Closing an energy window from both sides: 6 electrons in 7 orbitals of ethylene beside borane, 2.00 Å apart

Ethylene beside borane, stacked in parallel 2.00 Å apart (atoms 1 to 6 are the first one's). Bond lengths in Å: C1–C2 1.32; C1–H4, C2–H6 1.08. We keep 6 electrons in 7 localized RHF/cc-pVDZ orbitals, and freeze the other 18. Filled in the mean field: 1 = σ(C1–H4), 2 = σ(C2–H6), 3 = p(C1) + p(C2) − p(B). Empty: 4 = p(B), 5 = π*(C1–C2), 6 = σ*(C1–H4), 7 = σ*(C2–H6).

H = Σ h_pq E_pq + ½ Σ (pq|rs)(E_pq E_rs − δ_qr E_ps), where E_pq = a_p†a_q + b_p†b_q, and a and b annihilate up and down electrons. Our bounds are for this finite model, defined by these rounded integrals, with h_pq = h_qp, (pq|rs) = (qp|rs) = (rs|pq) and all others zero. Repulsion integrals under 10 were replaced by their mean field. All energies are in millihartree.
h11 = −2575, h22 = −2575, h33 = −2446, h44 = −1389, h55 = −2090, h66 = −1676, h77 = −1676, h12 = 65, h13 = −61, h14 = −19, h15 = −29, h16 = −208, h17 = 7, h23 = −59, h24 = −19, h25 = 29, h26 = 7, h27 = −208, h34 = −255, h45 = −1, h46 = 10, h47 = 9, h56 = 1, h57 = 4, h67 = 68
(11|11) = 708, (11|22) = 223, (11|33) = 367, (11|44) = 255, (11|55) = 397, (11|66) = 647, (11|77) = 229, (22|22) = 706, (22|33) = 367, (22|44) = 255, (22|55) = 397, (22|66) = 229, (22|77) = 646, (33|33) = 494, (33|44) = 357, (33|55) = 458, (33|66) = 366, (33|77) = 366, (44|44) = 471, (44|55) = 305, (44|66) = 252, (44|77) = 252, (55|55) = 498, (55|66) = 395, (55|77) = 395, (66|66) = 646, (66|77) = 233, (77|77) = 645
(13|13) = 15, (15|15) = 24, (16|16) = 154, (23|23) = 15, (25|25) = 24, (27|27) = 154, (34|34) = 60, (35|35) = 112, (36|36) = 11, (37|37) = 11, (45|45) = 29, (56|56) = 18, (57|57) = 18
(11|13) = 14, (11|14) = 19, (11|17) = 32, (11|26) = −19, (11|27) = 36, (11|34) = 53, (11|35) = 98, (11|45) = 49, (22|16) = 36, (22|17) = −19, (22|23) = 13, (22|24) = 19, (22|26) = 31, (22|34) = 53, (22|35) = −99, (22|45) = −49, (33|12) = −10, (33|15) = 15, (33|16) = 73, (33|25) = −15, (33|27) = 73, (33|34) = 43, (44|15) = 14, (44|16) = 33, (44|23) = 10, (44|25) = −14, (44|27) = 33, (44|34) = −64, (55|16) = 87, (55|27) = 87, (55|34) = 74, (55|67) = 12, (66|13) = 10, (66|14) = 16, (66|17) = 28, (66|26) = −19, (66|27) = 36, (66|34) = 55, (66|35) = 96, (66|45) = 48, (77|16) = 36, (77|17) = −19, (77|24) = 16, (77|26) = 27, (77|34) = 55, (77|35) = −96, (77|45) = −48
(13|15) = 17, (13|36) = 11, (13|56) = 13, (15|36) = 12, (15|56) = 18, (16|34) = 23, (16|35) = 33, (16|45) = 18, (16|67) = 12, (17|35) = 11, (23|25) = −17, (23|37) = 11, (23|57) = −13, (25|37) = −13, (25|57) = 19, (26|35) = −11, (27|34) = 23, (27|35) = −33, (27|45) = −18, (27|67) = 12, (35|45) = 53, (36|56) = 12, (37|57) = −12

We want a narrow window on the energy E of the lowest singlet. Is the lower bound or the trial state more at fault? The variational 2-RDM (two-electron reduced density matrix) lower bound, or bootstrap, is a semidefinite program. Its unknowns are the one- and two-body moments (expectation values), and it minimizes ⟨H⟩ under conditions that the true state meets. The moments that it finds, the minimizer, need not be those of any state. They can be taken real, and averaged over spin rotations. We start with the sum rules ⟨N⟩ = 6, ⟨E_pq N⟩ = 6⟨E_pq⟩ and ⟨S²⟩ = 0, and with ⟨O†O⟩ ≥ 0 for every O that removes two electrons (the P condition), adds two (Q) or moves one (G). At each step we try further conditions, going on to larger ones, up to a limit, if none gains much. We shortlist them by their results, and from that list keep the cheapest that gains at least half as much as the best. We then try some larger trial states, and take the smallest that would gain more than that condition did. As if full CI were out of reach, we allow at most 416 coefficients.

For orbital 1, say, α1 = a1†a1, β1 = b1†b1, α1′ = 1 − α1, n1 = E11, m1 = 2 − n1, S1 is its spin, and z1, s1 and d1 project on zero, single and double occupation. A configuration lists the number of electrons in each orbital. The upper bound comes from a cheap configuration-interaction (CI) trial state, here CI in the configurations 2220000, 2200200, 0220020, 2020002, 2202000, 1210110 and 2110101, at −9561.226. Its main configurations, with their weights rounded down, are 2220000 96.9%, 2200200 1.2%, 0220020 0.69%, 2020002 0.69%, 2202000 0.18%, 2110101 0.12%. We start from the minimizer's likeliest configuration, and add others, now and later, in order of their gains in perturbation theory. Numbers are computed in floating point unless they are called proved. Proved bounds are rounded outwards. Unproved energies and gains can be off by 1 in their last digit, as we round them so that they add up. Working uses the printed numbers, an expectation value given without working uses the unrounded moments, and a 0 may be a small number rounded.

Step 1. P, Q and G give −9570.483, which leaves a gap of 9.257. We show a few of the moments, rounded, in units of 10⁻⁴. We mostly pick ones that differ a lot from the trial state's, or that a test below depends on.
moment | meaning | trial state | minimizer
z2 | σ(C2–H6) empty | 69 | 92
m1m2 | holes in σ(C1–H4) times holes in σ(C2–H6) | 0 | 213
m2n6 | holes in σ(C2–H6) times electrons in σ*(C1–H4) | 0 | 192
m3n4 | holes in orbital 3 times electrons in p(B) | 74 | 127
m3n5 | holes in orbital 3 times electrons in π*(C1–C2) | 519 | 642
S2·S5 | spin correlation of σ(C2–H6) and π*(C1–C2) | 3 | 12
E61E43 | electrons from σ(C1–H4) to σ*(C1–H4) and from orbital 3 to p(B) | 0 | −579
Against the trial state, the minimizer changes the terms of H that move no electrons by +12.46. Among the others, it saves most on moving two electrons from σ(C1–H4) and orbital 3 to p(B) and σ*(C1–H4) (−2.66), then two electrons from σ(C2–H6) and orbital 3 to p(B) and σ*(C2–H6) (−2.66), then a pair from σ(C2–H6) to σ*(C2–H6) (−2.45).
With K = n4 + n5 + n6 + n7 electrons excited, ⟨K(K − 1)⟩/⟨K⟩ would be 1 for double excitations alone. It is 1.00 in the trial state and 2.26 in the minimizer, whose excitations come in larger bunches.

Erdahl's T1 condition is ⟨O†O + OO†⟩ ≥ 0 for any sum O of products of three annihilators. The three-body terms cancel. T2 is like T1, but for products of a creator followed by two annihilators. The negative eigenvalues of the whole T1 matrix, over spin orbitals, add up to −1210 in those units, with most weight on products of the orbitals 257 (8%), 156 (8%), 237 (7%) and 136 (7%). Those of T2 add up to −7004, led by 5†35 (3%), 3†27 (2%), 3†16 (2%) and 5†27 (2%).

To find the numbered tests, we scan thousands of simple inequalities at the minimizer, and pick a few that it breaks, favouring short ones with a large estimated gain.

(1) An odd number of electrons in p(B) and π*(C1–C2) leaves a net spin. With Y = 2 m3 − n4 − n5 − 1 and T = S4 + S5, Y + 2Tz is odd, so its square is at least 1, and averaging over rotations gives 3Y² + 4T² ≥ 3.
⟨Y²⟩ = ⟨1 + 3 n4 + 3 n5 + 8 z3 + 2 d4 + 2 d5 − 4 m3n4 − 4 m3n5 + 2 n4n5⟩ = 10000 + 3(70) + 3(343) + 8(165) + 2(27) + 2(155) − 4(127) − 4(642) + 2(26) = 9899
⟨T²⟩ = ⟨¾ s4 + ¾ s5 + 2 S4·S5⟩ = ¾(16) + ¾(34) + 2(−1) = 35.5
⟨3Y² + 4T² − 3⟩ = 3(9899) + 4(35.5) − 30000 = −161, which is impossible. The trial state gives 0.

(2) W = S2·S3 − 3 S2·S5 vanishes unless σ(C2–H6) has an unpaired electron. If only orbital 3 has one too, W ≥ −¾, and if only 5 has, W ≥ −¾. If both have, W is −½ in the quartet and ½ ± ½√13 in the doublets. So, rounding down, W ≥ −(11/8) s2.
⟨(11/8) s2 + S2·S3 − 3 S2·S5⟩ = (11/8)(14) + (−16) − 3(12) ≈ −33, which is impossible. The trial state gives 1.2.

T2′ extends T2 by letting each of its two squares add its own single annihilators, on any of the same orbitals, to O. Braces limit O to some orbitals. Doublet or quartet limits O to that spin. We can ask that a few orbitals have a positive reduced density matrix, with only the electron numbers and spins that the other orbitals can complete. Its higher moments are new unknowns, shared with any other condition on those orbitals.
A condition's cost is its number of Lagrange multipliers: one for an equation or inequality, and r(r + 1)/2 for each spin block with r rows, which makes 3724 for P, Q and G. Its least eigenvalue is that of its matrix at the current minimizer, in the moments' units, with a row for each distinct product of operators. Its gain is the rise in the bound when we add it and solve again. A density matrix has a row for each allowed state. Higher moments are chosen to make the least eigenvalue as large as possible, even where kept conditions share them.
To search for good orbitals for a type of condition, we estimate the gains of many choices, solve with up to three of the most promising, and list the best. Other candidates may just take the orbitals of a numbered test. In all we solve with 12 conditions, and list 7.
condition | cost | least eigenvalue | gain
(1) alone | 1 | – | 0.080
T2′ on {2,5} | 81 | −15 | 0.041
density matrix of {3,4,5} | 105 | −0.75 | 0.179
density matrix of {2,3,5} | 105 | −1.1 | 0.159
(2) for every choice of orbitals | 210 | – | 0.082
quartet T2 on {2,3,5,7} | 300 | −21 | 1.002
quartet T2 on {1,3,5,6} | 300 | −20 | 0.970
We keep quartet T2 on {2,3,5,7}, and the gap falls to 8.255.

We can also lower the upper bound. The trial state has 9 coefficients, one for each spin-adapted configuration, and we try some with more.
trial state | coefficients | fall in energy
the same CI with 1211010, 2111001, 2000202 and 0200220 added | 15 | 2.539
CISD (up to two electrons moved from 2220000) | 91 | 3.221
multireference CISD (up to two electrons moved from 2220000 or 2200200) | 148 | 3.922
CI with at most two singly occupied orbitals | 245 | −1.665
We move to the same CI with 1211010, 2111001, 2000202 and 0200220 added, at −9563.765, and the gap falls to 5.716.

Step 2.
moment | meaning | trial state | minimizer
z1 | σ(C1–H4) empty | 70 | 91
m1m2 | holes in σ(C1–H4) times holes in σ(C2–H6) | 0 | 223
m2n6 | holes in σ(C2–H6) times electrons in σ*(C1–H4) | 0 | 214
m3n5 | holes in orbital 3 times electrons in π*(C1–C2) | 555 | 631
E61² | a pair from σ(C1–H4) to σ*(C1–H4) | −1659 | −1790
⟨K(K − 1)⟩/⟨K⟩ is 2.22, against 1.03 in the trial state.

The negative eigenvalues of T1 add up to −1049, led by 156 (8%), 136 (7%), 257 (6%) and 237 (6%). Those of T2 add up to −6363, led by 1†26 (2%), 5†16 (2%), 3†16 (2%) and 5†35 (2%).

(3) W = S1·S3 − S1·S5 vanishes unless σ(C1–H4) has an unpaired electron. If only orbital 3 has one too, W ≥ −¾, and if only 5 has, W ≥ −¼. If both have, W is 0 in the quartet and ±½√3 in the doublets. So, rounding down, W ≥ −⅞ s1.
⟨⅞ s1 + S1·S3 − S1·S5⟩ = ⅞(20) + (−19) − 11 = −12.5, which is impossible. The trial state gives 5.6. Mixing in 12.5/18.1 ≈ 69% of the trial state would repair it, so alone it can close at most that much of the gap.

(4) This tests the amplitude for moving a pair from orbital 3 to p(B) with the T1 operators u = a3b3a5, v = a1a3b6 and w = a4b4a5, writing (u,v) for ⟨u†v + vu†⟩.
(u,u) = ⟨α3β3α5 + α3′β3′α5′⟩ = ⟨½ n5 + z3 − ½ m3n5⟩ = ½(343) + 164 − ½(631) = 20
(v,v) = ⟨α1α3β6 + α1′α3′β6′⟩ = ⟨½ n6 + ¼ m1m3 − ¼ m1n6 − ¼ m3n6 + ⅓ S1·S3 − ⅓ S1·S6 − ⅓ S3·S6⟩ = ½(188) + ¼(170) − ¼(362) − ¼(144) + ⅓(−19) − ⅓(−8) − ⅓(7) = 4
(w,w) = ⟨α4β4α5 + α4′β4′α5′⟩ = ⟨1 − n4 − ½ n5 + d4 + ½ n4n5⟩ = 10000 − 72 − ½(343) + 27 + ½(34) = 9800.5
(u,v) = ⟨a1†b6†b3a5⟩ = ⟨⅙ E13E65 + ⅓ E63E15⟩ = ⅙(−23) + ⅓(−13) ≈ −8.2
(u,w) = ⟨a4†b4†b3a3⟩ = ⟨½ E43²⟩ = ½(−992) = −496
(v,w) = 0
For O = 20u + 12v + w, (O,O) = 400(20) + 144(4) + 9800.5 + 480(−8.2) + 40(−496) + 24(0) = −5399.5, which is impossible. The trial state gives 1000.

Three sets in braces give the orbitals for each of O's three factors.
We solve with 13 conditions, and list 7.
condition | cost | least eigenvalue | gain
(3) alone | 1 | – | 0.022
(4) with any coefficients | 6 | −10 | 0.114
T2′ on {1,5} | 81 | −11 | 0.013
T1 on {3,4}{5,6}{1,3,4} | 157 | −15 | 0.259
density matrices of {1,3,6} and {1,5,6} | 210 | −1.7 | 0.512
quartet T2 on {1,3,5,6} | 300 | −18 | 0.684
T1 on {1,3,4,5,6} | 875 | −22 | 1.092
We keep quartet T2 on {1,3,5,6}, and the gap falls to 5.032.

trial state | coefficients | fall in energy
the same CI with 0220200 and 2020200 added | 17 | 0.554
CISD (up to two electrons moved from 2220000) | 91 | 0.682
multireference CISD (up to two electrons moved from 2220000, 2200200 or 0220020) | 202 | 1.676
CISDT (up to three electrons moved from 2220000) | 255 | 0.851
We move to multireference CISD (up to two electrons moved from 2220000, 2200200 or 0220020), at −9565.441, and the gap falls to 3.356.

Step 3.
moment | meaning | trial state | minimizer
m1m2 | holes in σ(C1–H4) times holes in σ(C2–H6) | 3 | 233
m1n7 | holes in σ(C1–H4) times electrons in σ*(C2–H6) | 4 | 215
m3n4 | holes in orbital 3 times electrons in p(B) | 83 | 130
m3n5 | holes in orbital 3 times electrons in π*(C1–C2) | 566 | 625
E71E53 | electrons from σ(C1–H4) to σ*(C2–H6) and from orbital 3 to π*(C1–C2) | −193 | −686
Against the trial state, the minimizer changes the terms of H that move no electrons by +5.65. Among the others, it saves most on moving two electrons from σ(C1–H4) and orbital 3 to π*(C1–C2) and σ*(C2–H6) (−1.09), then two electrons from σ(C2–H6) and orbital 3 to π*(C1–C2) and σ*(C1–H4) (−1.07), then a pair from orbital 3 to p(B) (−0.96).
⟨K(K − 1)⟩/⟨K⟩ is 2.18, against 1.04 in the trial state.

The negative eigenvalues of T1 add up to −946, led by 156 (6%), 257 (6%), 237 (5%) and 136 (5%). Those of T2 add up to −5774, led by 2†17 (2%), 7†26 (2%), 6†17 (2%) and 1†26 (2%).

(5) An odd number of electrons in orbital 3, p(B) and π*(C1–C2) leaves a net spin. With Y = m3 − n4 − n5 + 1 and T = S3 + S4 + S5, Y + 2Tz is odd, so 3Y² + 4T² ≥ 3.
⟨Y²⟩ = ⟨1 + 3 m3 − n4 − n5 + 2 z3 + 2 d4 + 2 d5 − 2 m3n4 − 2 m3n5 + 2 n4n5⟩ = 10000 + 3(368) − 72 − 342 + 2(162) + 2(27) + 2(149) − 2(130) − 2(625) + 2(43) = 9942
⟨T²⟩ = ⟨¾ s3 + ¾ s4 + ¾ s5 + 2 S3·S4 + 2 S3·S5 + 2 S4·S5⟩ = ¾(44) + ¾(17) + ¾(44) + 2(−10) + 2(−15) + 2(−6) = 16.75
⟨3Y² + 4T² − 3⟩ = 3(9942) + 4(16.75) − 30000 = −107, which is impossible. The trial state gives 104.

(6) X = n4 + n5 − m3, the electrons in orbital 3, p(B) and π*(C1–C2) less 2, takes integer values, so X² ≥ X.
⟨X⟩ = ⟨n4 + n5 − m3⟩ = 72 + 342 − 368 = 46
⟨X²⟩ = ⟨m3 + n4 + n5 + 2 z3 + 2 d4 + 2 d5 − 2 m3n4 − 2 m3n5 + 2 n4n5⟩ = 368 + 72 + 342 + 2(162) + 2(27) + 2(149) − 2(130) − 2(625) + 2(43) = 34
⟨½X(X − 1)⟩ = ½(34) − ½(46) = −6, which is impossible. The trial state gives 5.3.

We solve with 18 conditions, and list 9. From a long list like this one we also drop some at random, but never the best of all.
condition | cost | least eigenvalue | gain
(5) for every choice of orbitals | 35 | – | 0.044
density matrix of {3,4,5} | 105 | −0.78 | 0.193
quartet T2 on {3,4,5,7} | 300 | −4.0 | 0.058
density matrices of {1,2,6}, {1,2,7}, {1,6,7} and {3,4,5} | 420 | −4.7 | 0.437
doublet T2 on {3,4,5}†{1,7}{1,2,6,7} | 666 | −20 | 0.445
T1 on {2,3,4,5,7} | 875 | −14 | 0.521
T1 on {1,3,4,5,6} | 875 | −15 | 0.518
density matrices of {1,3,4,5} and {2,3,4,5} | 1804 | −0.44 | 0.498
T1 on {1,2,3,4,5,7} | 2695 | −19 | 0.998
We keep T1 on {2,3,4,5,7}, and the gap falls to 2.835.

trial state | coefficients | fall in energy
the same CI with 2002002, 1010112 and 2102001 added | 206 | 0.104
the same CI with 2002002, 1010112, 2102001, 1202010, 1011012, 1111011, 0020202 and 0000222 added | 216 | 0.159
The condition gained more, so the trial state stays.

Step 4.
moment | meaning | trial state | minimizer
m1m2 | holes in σ(C1–H4) times holes in σ(C2–H6) | 3 | 227
m1n5 | holes in σ(C1–H4) times electrons in π*(C1–C2) | 28 | 111
m2n5 | holes in σ(C2–H6) times electrons in π*(C1–C2) | 28 | 101
m2n6 | holes in σ(C2–H6) times electrons in σ*(C1–H4) | 4 | 220
E62E53 | electrons from σ(C2–H6) to σ*(C1–H4) and from orbital 3 to π*(C1–C2) | 187 | 699
⟨K(K − 1)⟩/⟨K⟩ is 2.05, against 1.04 in the trial state.

The negative eigenvalues of T1 add up to −792, led by 156 (8%), 136 (7%), 237 (7%) and 257 (6%). Those of T2 add up to −4994, led by 1†26 (3%), 7†26 (3%), 2†17 (3%) and 6†16 (2%).

(7) This tests the amplitude for moving two electrons from σ(C2–H6) and orbital 3 to π*(C1–C2) and σ*(C1–H4) with the T1 operators u = a1a5a6, v = a2a5a7 and w = a1a2a3.
(u,u) = ⟨α1α5α6 + α1′α5′α6′⟩ = ⟨½ m1 − ¼ m1n5 − ¼ m1n6 + ¼ n5n6 + ⅓ S1·S5 + ⅓ S1·S6 + ⅓ S5·S6⟩ = 1
(v,v) = ⟨α2α5α7 + α2′α5′α7′⟩ = ⟨½ m2 − ¼ m2n5 − ¼ m2n7 + ¼ n5n7 + ⅓ S2·S5 + ⅓ S2·S7 + ⅓ S5·S7⟩ = 2
(w,w) = ⟨α1α2α3 + α1′α2′α3′⟩ = ⟨1 − ½ m1 − ½ m2 − ½ m3 + ¼ m1m2 + ¼ m1m3 + ¼ m2m3 + ⅓ S1·S2 + ⅓ S1·S3 + ⅓ S2·S3⟩ = 9728
(u,v) = ⟨a2†a7†a6a1⟩ = ⟨⅙ E21E76 − ⅙ E71E26⟩ = −1
(u,w) = ⟨a5†a6†a3a2⟩ = ⟨⅙ E52E63 − ⅙ E62E53⟩ = −206
(v,w) = ⟨−a5†a7†a3a1⟩ = ⟨−⅙ E51E73 + ⅙ E71E53⟩ = −209
For O = 20u + 18v + w, (O,O) = 400(1) + 324(2) + 9728 + 720(−1) + 40(−206) + 36(−209) = −5708, which is impossible. The trial state gives 6525. So alone it can close at most 5708/12233 ≈ 47% of the gap.

We solve with 12 conditions, and list 7.
condition | cost | least eigenvalue | gain
(7) alone | 1 | – | 0.113
(7) with any coefficients | 6 | −8.7 | 0.227
T1 on {1,2,3,5,6} | 875 | −16 | 0.392
quartet T2 on {1,2,5,6,7} | 1275 | −23 | 0.242
density matrices of {1,2,6,7} and {1,3,5,6} | 1804 | −2.2 | 1.309
T1 on {1,2,3,4,5,7} | 2695 | −14 | 0.477
doublet T2 on {1,2,3,6,7}†{1,2,6,7}{1,2,6,7} | 3240 | −60 | 0.405
We keep the density matrices of {1,2,6,7} and {1,3,5,6}, and the gap falls to 1.526.

trial state | coefficients | fall in energy
the same CI with 2002002, 1010112 and 2102001 added | 206 | 0.104
the same CI with 2002002, 1010112, 2102001, 1202010, 1011012, 1111011, 0020202 and 0000222 added | 216 | 0.159
The condition gained more, so the trial state stays.

Step 5.
moment | meaning | trial state | minimizer
m2m3 | holes in σ(C2–H6) times holes in orbital 3 | 26 | 82
m2n5 | holes in σ(C2–H6) times electrons in π*(C1–C2) | 28 | 71
m2n7 | holes in σ(C2–H6) times electrons in σ*(C2–H6) | 309 | 326
E62E53 | electrons from σ(C2–H6) to σ*(C1–H4) and from orbital 3 to π*(C1–C2) | 187 | 446
E71E53 | electrons from σ(C1–H4) to σ*(C2–H6) and from orbital 3 to π*(C1–C2) | −193 | −428
Against the trial state, the minimizer changes the terms of H that move no electrons by +3.33. Among the others, it saves most on moving two electrons from σ(C2–H6) and orbital 3 to π*(C1–C2) and σ*(C1–H4) (−0.57), then two electrons from σ(C1–H4) and orbital 3 to π*(C1–C2) and σ*(C2–H6) (−0.52), then a pair from orbital 3 to p(B) (−0.44).
⟨K(K − 1)⟩/⟨K⟩ is 1.33, against 1.04 in the trial state.

The negative eigenvalues of T1 add up to −261, led by 136 (10%), 156 (9%), 257 (8%) and 134 (8%). Those of T2 add up to −1454, led by 3†27 (3%), 2†23 (2%), 4†56 (2%) and 4†35 (2%).

(8) This tests the amplitude for moving an electron from σ(C1–H4) to π*(C1–C2) with the T1 operators u = a2a5a7, v = a1a2a7 and w = a1a5a6.
(u,u) = ⟨α2α5α7 + α2′α5′α7′⟩ = ⟨½ m2 − ¼ m2n5 − ¼ m2n7 + ¼ n5n7 + ⅓ S2·S5 + ⅓ S2·S7 + ⅓ S5·S7⟩ = ½(187) − ¼(71) − ¼(326) + ¼(53) + ⅓(2) + ⅓(−8) + ⅓(−10) ≈ 2.2
(v,v) = ⟨α1α2α7 + α1′α2′α7′⟩ = ⟨½ n7 + ¼ m1m2 − ¼ m1n7 − ¼ m2n7 + ⅓ S1·S2 + ⅓ S1·S7 + ⅓ S2·S7⟩ = ½(174) + ¼(35) − ¼(26) − ¼(326) + ⅓(5) + ⅓(−7) + ⅓(−8) ≈ 4.4
(w,w) = ⟨α1α5α6 + α1′α5′α6′⟩ = ⟨½ m1 − ¼ m1n5 − ¼ m1n6 + ¼ n5n6 + ⅓ S1·S5 + ⅓ S1·S6 + ⅓ S5·S6⟩ = ½(186) − ¼(53) − ¼(325) + ¼(34) + ⅓(2) + ⅓(−10) + ⅓(−10) = 1
(u,v) = ⟨a5†a1α2′ − a5†a1α7⟩ = ⟨⅙ E51m2 − ⅙ E51n7 + ⅙ E52E21 + ⅙ E71E57⟩ = ⅙(−10) − ⅙(−2) + ⅙(−14) + ⅙(−1) ≈ −3.8
(u,w) = ⟨a2†a7†a6a1⟩ = ⟨⅙ E21E76 − ⅙ E71E26⟩ = ⅙(1) − ⅙(−6) ≈ 1.2
(v,w) = ⟨a5†a6†a7a2⟩ = ⟨⅙ E52E67 − ⅙ E62E57⟩ = ⅙(1) − ⅙(0) ≈ 0.2
For O = 2u + v − w, (O,O) = 4(2.2) + 4.4 + 1 + 4(−3.8) − 4(1.2) − 2(0.2) = −6.2, which is impossible. The trial state gives 3.3. So alone it can close at most 6.2/9.5 ≈ 65% of the gap.

We solve with 14 conditions, and list 9.
condition | cost | least eigenvalue | gain
(8) alone | 1 | – | 0.006
(8) with any coefficients | 6 | −1.2 | 0.007
density matrices of {1,2,3}, {1,4,5}, {1,4,6} and {3,4,6} | 420 | −0.50 | 0.083
T2′ on {1,4,6} | 606 | −1.6 | 0.006
T1 on {1,2,3,4,5,7} | 2695 | −7.0 | 0.258
quartet T2 on {1,2,3,4,5,7} | 4095 | −9.1 | 0.328
doublet T2 on {2,3,4,5,6,7}†{3,5,7}{2,3,5,7} | 4095 | −5.9 | 0.127
all of T1 | 6958 | −12 | 0.672
quartet T2 on {1,2,3,4,5,7}†{1,3,4,5,6,7}{2,3,4,5,6,7} | 8001 | −11 | 0.660
We keep all of T1, and the gap falls to 0.854.

trial state | coefficients | fall in energy
the same CI with 2002002, 1010112 and 2102001 added | 206 | 0.104
the same CI with 2002002, 1010112, 2102001, 1202010, 1011012, 1111011, 0020202 and 0000222 added | 216 | 0.159
The condition gained more, so the trial state stays.

We stop here, at our limit of five steps.

These five additions cost 10237. Leaving out each addition in turn would lose 0.003, 0.000, 0.000, 0.201 and 0.672. So T1 on {2,3,4,5,7}, for one, could now be dropped. For comparison, with the last trial state, P, Q and G would leave 1.060 with all of T1 at a cost of 6958, or 0.245 with all of T2′ at a cost of 74781.

For the conditions that we kept, the Lagrange multipliers write H as a constant plus terms with nonnegative expectation values (a sum-of-squares certificate, too long to print). Rounding them and the trial state, checking in exact arithmetic and rounding the result outwards proves −9566.296 ≤ E ≤ −9565.441.
Evaluating the certificate in the trial state shows where the remaining gap is, rounded so as to add up: 0.070 in P, 0.014 in Q, 0.351 in G, 0.010 in quartet T2 on {2,3,5,7}, 0.095 in the density matrices of {1,2,6,7} and {1,3,5,6} and 0.314 in all of T1. The other conditions have under 0.001 each. Full CI, which is affordable here, gives −9565.623, so 0.182 of the gap is the trial state's own error.